Temple and Schur bounds for Fe₃ as a sulfide-bridged linear trimer

Sites 1, 2 are Fe²⁺ (s = 2); site 3 is Fe³⁺ (s = 5/2). H = Σ J Sᵢ·Sⱼ over 3 bonds (model values, cm⁻¹):
J = 200 on 2–3
J = 170 on 1–3
J = 100 on 1–2
Bound E(S), the lowest energy of total spin S, and find the ground state's spin.

Bounds are rounded outwards (lower ones down, upper ones up), and the squared elements w and the terms of Schur's sum are rounded up. Errors and differences come from the printed numbers.

With S(…) summing spins, H is H₀ = 100 S₁·S₂ + 170 S(1,2)·S₃ plus V = 30 S₂·S₃. If S(1,2) has spin a, H₀ has Kambe's levels ε = −35 a(a+1) + 85 S(S+1) − 1343.75. Also 30 S₂·S₃ ≥ −30×2×(5/2 + 1) = −210.

By Weyl, a sector's nth level is at least its nth ε − 210; ρ is this bound for n = 2. Its first Kambe state has ⟨H⟩ = η ≥ E, where each bond of V adds J × projection factors × the dot product of the groups it joins. V's squared elements w to other states follow from 6j symbols, and only nonzero ones are listed. Temple gives E ≥ η − Σw/(ρ − η) if η < ρ. The Schur complement gives E ≥ L if L < ρ and Σ w/(ε − 210 − L) ≤ η − L.

S = 3/2, 4 multiplets: a = 4 at ε = −1725, 3 at −1445, 2 at −1235, 1 at −1095.
  η = −1725 + 30×(1/2)×(−25/2) = −1912.5, and ρ = −1655.
  To a = 3 at −1445: w = 30²×135/112 < 1085
  Temple: E ≥ −1912.5 − 1085/257.5 ≥ −1916.72.
  Schur: L = −1916.65 works, as 1085/261.65 ≤ 4.147 ≤ 4.15.

S = 1/2, 2 multiplets: a = 3 at ε = −1700, 2 at −1490.
  η = −1700 + 30×(1/2)×(−10) = −1850, and ρ = −1700.
  To a = 2 at −1490: w = 30²×1 = 900
  Temple: E ≥ −1850 − 900/150 ≥ −1856.00.
  Schur: L = −1855.78 works, as 900/155.78 ≤ 5.778 ≤ 5.78.

Diagonalization certifies −1915.7129 ≤ E(3/2) ≤ −1915.7128. Errors from that upper end, relative to η − E ≈ −1912.5 + 1915.7128 = 3.2128, with Schur and Ritz keeping the lowest Kambe states exactly:
  Weyl: ≥ −1935 (600%)
  Temple: ≥ −1916.72 (31%)
  1 state: ≥ −1916.65 (29%), ≤ −1912.5 (100%)
  2 states: ≥ −1915.727 (0.44%), ≤ −1915.661 (1.6%)
  3 states: ≥ −1915.7130 (<0.01%), ≤ −1915.7122 (0.019%)
Second-order perturbation theory, −1912.5 − 1085/280 ≈ −1916.38, is too low by 21% of η − E.

For other spins Weyl gives E(5/2) ≥ −1510 from a = 4, E(7/2) ≥ −915 from a = 4, E(9/2) ≥ −150 from a = 4, and no less for the rest. So S = 3/2 is lowest, by between −1855.78 + 1915.7128 = 59.9328 and −1850 + 1915.7129 = 65.7129 cm⁻¹.